A two-dimensional donor with Rashba and Dresselhaus couplings, in an in-plane Zeeman field

In effective atomic units, H = ½p² + 1.25σ_xp_y − 0.75σ_yp_x − 0.25σ_x − 1/r, with Pauli matrices σ. The Rashba and Dresselhaus constants are 1 and 0.25, with x along [110]. Enclose E, the second level with even parity under x → −x combined with σ_x, in the 2D continuum.

Bounds are rounded outwards (lower ones down, upper ones up). Gaps and percentages come from the printed numbers.

Without the attraction, H₀ has the lowest band ½p² − √((1.25p_y − 0.25)² + (0.75p_x)²). At its minimum the spin lies along the field, and the energy is E₀ = −1.25²/2 − 0.25 = −33/32. Below, a label (m, spin) stands for its normalized projection on the mirror sector, so that m = 0 with ↑ has the spinor (|↑⟩ + |↓⟩)/√2.

Giving 0.17p² to the attraction puts its second level in this sector, n = 3/2, at −(2/9)/0.34. Then the band of H₀ − 0.17p² starts at −1.25²/1.32 − 0.25 = −757/528. Together, E ≥ −2.0874.

To prove E ≥ ε, show that H − ε has at most one negative eigenvalue. For a share t of the kinetic energy, write H − ε = [t(p² + λ²)/2 − 1/r] + W. The bracket is diagonal in the Sturmians, which are Coulomb functions with the common exponent λ and ⟨1/r⟩ = 1. Its entries are tλn − 1, with n = radial nodes + |m| + ½, so only the first few are negative. If W ≥ 0, then W ≥ WP(PWP)⁻¹PW for any projector P (Aronszajn), and with P on a few Sturmians that leaves a finite matrix.

Now P takes all Sturmians with n ≤ N. The upper bound is Rayleigh–Ritz's in the same shells, with its own λ, and both are checked in interval arithmetic.
N | functions | λ | t | lower | upper | gap/binding | seconds, given λ
3/2 | 4 | 1.8 | 0.26 | −1.73 | −0.47 | 4.5 | 0.009
5/2 | 9 | 1.5 | 0.24 | −1.55 | −1.01 | 1.9 | 0.009
9/2 | 25 | 1.5 | 0.163 | −1.369 | −1.239 | 0.47 | 0.01
13/2 | 49 | 1.5 | 0.143 | −1.323 | −1.295 | 0.10 | 0.02
19/2 | 100 | 1.5 | 0.137 | −1.3113 | −1.3090 | 0.0082 | 0.03
27/2 | 196 | 1.5 | 0.137 | −1.310269 | −1.310218 | 1.8e-4 | 0.08
39/2 | 400 | 1.5 | 0.137 | −1.31024652 | −1.31024639 | 4.7e-7 | 0.3
The binding energy obeys 0.27899639 ≤ E₀ − E ≤ 0.27899652, and relative gaps use its lower end. The earlier lower bound falls short of the best upper one by 279% (shared kinetic energy).

Keeping only the lowest angular momenta, at N = 27/2 and the same λ, with t searched afresh:
max abs(m) | its weight in ψ at N = 39/2 (uncertified) | lower | upper
0 | 0.0792 | −2.18 | −0.47
1 | 0.2269 | −1.71 | −1.08
2 | 0.3008 | −1.48 | −1.211
3 | 0.1965 | −1.392 | −1.252
4 | 0.1127 | −1.352 | −1.279

The best Ritz function's moments (uncertified) are ⟨1/r⟩ ≈ 0.572, ⟨r⟩ ≈ 2.63, ⟨σ_xp_y⟩ ≈ −1.16, ⟨σ_yp_x⟩ ≈ 0.203 and ⟨σ_x⟩ ≈ 0.893.

Other levels, bounded the same way:
sector | level | lower | upper | level − E ≥ | ≤
odd mirror parity | 1 | −2.73887 | −2.73874 | −1.42863 | −1.42849
even mirror parity | 1 | −3.19402 | −3.19393 | −1.88378 | −1.88368

Varying the Zeeman field:
Zeeman field | E₀ | binding at least | at most
0 | −0.78125 | 0.37420 | 0.37421
0.125 | −0.90625 | 0.29993 | 0.29994
0.25 | −33/32 | 0.27899 | 0.27900
0.5 | −41/32 | 0.26256 | 0.26257
1 | −57/32 | 0.24973 | 0.24974